Quantum bond vibrations in a C₁₇H₁₃⁺ skeleton with one five-membered ring and two six-membered rings

In a Su–Schrieffer–Heeger model without Coulomb terms, 16 π electrons in all, each of spin ½, move on 17 carbon atoms, bonded along 1–2–3–4–5–6–1, 4–7–8–9–10–11–12–7, 10–13–14–15–16–17–13. The one-electron matrix h has −t on each of the 19 bonds, and each t is the coordinate of its own untruncated oscillator, with the potential (t − 1)²/κ and the quantum ω. In units of an unstrained bond's hopping, κ = 0.4 and ω = 0.1. Enclose the ground energy E, counted from the free oscillators' zero-point energy.

Bounds are rounded outwards (lower ones down, upper ones up), and both terms of a bond's energy are rounded so as to lower it. The tables' gaps come from the printed numbers.

At t = 1, det(x + h) = (x − 1)²(x + 1)²(x² + x − 1)(x¹¹ − x¹⁰ − 15x⁹ + 14x⁸ + 82x⁷ − 70x⁶ − 198x⁵ + 150x⁴ + 201x³ − 129x² − 63x + 32). The occupied Hückel levels are −2.354, −2.162, −1.832, −1.385, −1.000, −1.000, −0.870, −0.618, which before rounding give −22.438. A Lewis structure that doubles 2–3, 4–7, 5–6, 8–9, 10–13, 11–12, 14–15, 16–17, at t = 1.4, gives E ≤ −8·2.4 = −19.2.

At any geometry the electrons' energy is at least −tr|X| − μ, with X = h − μ, and tr|X| ≤ tr(A + XA⁻¹X)/2 for every matrix A > 0. That is quadratic in the t's, so H lies above a set of softened harmonic oscillators. For μ = 0 and a diagonal A, each atom adds −A/2. A bond gains −ct², with c the mean of 1/A on its two atoms, and its ground energy is −c/(1 − κc) + (ω/2)(√(1 − κc) − 1).
A = 1.9, as in McClelland's bound, gives E ≥ −17·0.95 − 19(0.6667 + 0.0056) = −28.9237. Better, take A = 1.8 on the 13 atoms with two bonds and 2.2 on the four atoms with three bonds:
nine bonds of type 2–2: c = 5/9, 1 − κc = 7/9, energy −0.7143 − 0.006
eight bonds of type 2–3: c = 50/99, 1 − κc = 79/99, energy −0.633 − 0.0054
two bonds of type 3–3: c = 5/11, 1 − κc = 9/11, energy −0.5556 − 0.0048
So E ≥ −(13·1.8 + 4·2.2)/2 − 9·0.7203 − 8·0.6384 − 2·0.5604 = −28.8107.

From above, relaxing the bonds to t = 1 + κp, with p the bond order, moves the levels to −2.88, −2.65, −2.29, −1.68, −1.31, −1.28, −1.07, −0.89, at an elastic cost of 2.831. From the unrounded levels, that determinant gives E ≤ −25.250, and mixing in states with one phonon and one electron–hole pair gives E ≤ −25.298 (20 ms). The unrounded levels' HOMO–LUMO gap goes from 0.206 to 0.498. The tables give upper minus lower bound relative to the upper bound's gain over Hückel, here 2.860. The choice A = |X|, with μ at the Fermi level, makes the inequality exact at one geometry. At the relaxed one its diagonal is 1.67, 1.70, 1.64, 1.96, 1.64, 1.70, 1.92, 1.66, 1.63, 1.96, 1.63, 1.66, 1.81, 1.53, 1.55, 1.55, 1.53. The first two rows are worked above, and each later bound is a separate certificate with a full matrix A.
A | E ≥ | gap
a number | −28.9237 | 127%
by number of bonds | −28.8107 | 123%
|X| with every t ≈ 1.24 | no bound: the oscillators are unstable | undefined
|X| at the relaxed geometry | −25.527 | 8.0%
optimized (30 ms) | −25.499 | 7.0%

At the relaxed geometry the comparison potential touches the true one and is convex, so for classical nuclei that geometry is the global minimum (to 10⁻⁶ in energy). The optimized A leaves frequencies of 0.41 to 0.89 times ω. Against the determinant it loses 0.249, 6.2% of that in the potential's minimum and 93.8% in zero-point energy, while the phonon admixture gains 0.048. Uncertified:
bonds | Hückel p | relaxed t | mean t in the lower bound
1–2, 1–6 | 0.64 | 1.26 | 1.26
2–3, 5–6 | 0.69 | 1.28 | 1.27
3–4, 4–5 | 0.57 | 1.23 | 1.23
4–7 | 0.45 | 1.17 | 1.17
7–8, 7–12 | 0.53 | 1.21 | 1.22
8–9, 11–12 | 0.76 | 1.31 | 1.30
9–10, 10–11 | 0.48 | 1.19 | 1.20
10–13 | 0.60 | 1.25 | 1.23
13–14, 13–17 | 0.41 | 1.15 | 1.16
14–15, 16–17 | 0.82 | 1.34 | 1.31
15–16 | 0.37 | 1.12 | 1.16

one change | range of relaxed t | E ≥, relaxed A | E ≥, optimized A | E ≤ | gap
ω = 0.03 | as above | −25.334 | −25.329 | −25.265 | 2.3%
ω = 0.3 | as above | −26.077 | −25.927 | −25.374 | 19%
ω = 0.5 | as above | −26.628 | −26.304 | −25.436 | 29%
ω = 1 | as above | −28.005 | −27.135 | −25.553 | 51%
κ = 0.1 | 1.04 to 1.08 | −23.221 | −23.218 | −23.152 | 9.2%
κ = 0.2 | 1.07 to 1.17 | −23.992 | −23.984 | −23.867 | 8.2%
κ = 0.3 | 1.10 to 1.25 | −24.758 | −24.743 | −24.582 | 7.5%
κ = 1.2 | 1.27 to 2.09 | unstable | −31.544 | −31.066 | 5.5%
κ = 1.5 | 1.31 to 2.38 | unstable | −33.826 | −33.245 | 5.4%